Pairing the squares of a quadratic Hamiltonian

A particle in the plane has coordinates x, y and momenta p, q, with [x, p] = [y, q] = i. Find the lowest energy E₀ of H = (p − 6y)² + (q − x)² + (3x − 2y + q)² + (x + 2y − p)².

E₀ is rounded down, and the product state's energy is rounded up. Percentages come from the rounded numbers as printed.

Number the squared operators in order, with [Lⱼ, Lₖ] = icⱼₖ. Then Lⱼ² + Lₖ² ≥ |cⱼₖ|, the difference being (Lⱼ ± iLₖ)†(Lⱼ ± iLₖ). The pairings give
  c₁₂ = 1 − 6 = −5 and c₃₄ = −3 − 2 = −5: H ≥ 10
  c₁₃ = −3 − 6 = −9 and c₄₂ = −1 + 2 = 1: H ≥ 10
  c₁₄ = −1 and c₂₃ = 2: H ≥ 3

Rotating L₂, L₃ and L₄ keeps H, and turns the first pairing's bound into n·(e ± b) for any unit vector n, where e and b are the two columns above. A rotation of all four makes two pairs that commute with each other, so the best n is sharp. Here e + b = (−10, −8, 1) and e − b = (0, −10, −3), with squared lengths 165 and 109. So E₀ = √165 > 12.845.

With symmetrized products, H = 11x² − 8xy − 2xp + 4xq + 44y² − 16yp − 4yq + 2p² + 2q². The best centred product state has √(11·2 − 1²) + √(44·2 − 2²) = 3√21 < 13.748, which is 7.0% too high, while the best plain pairing, 10, is 22% too low.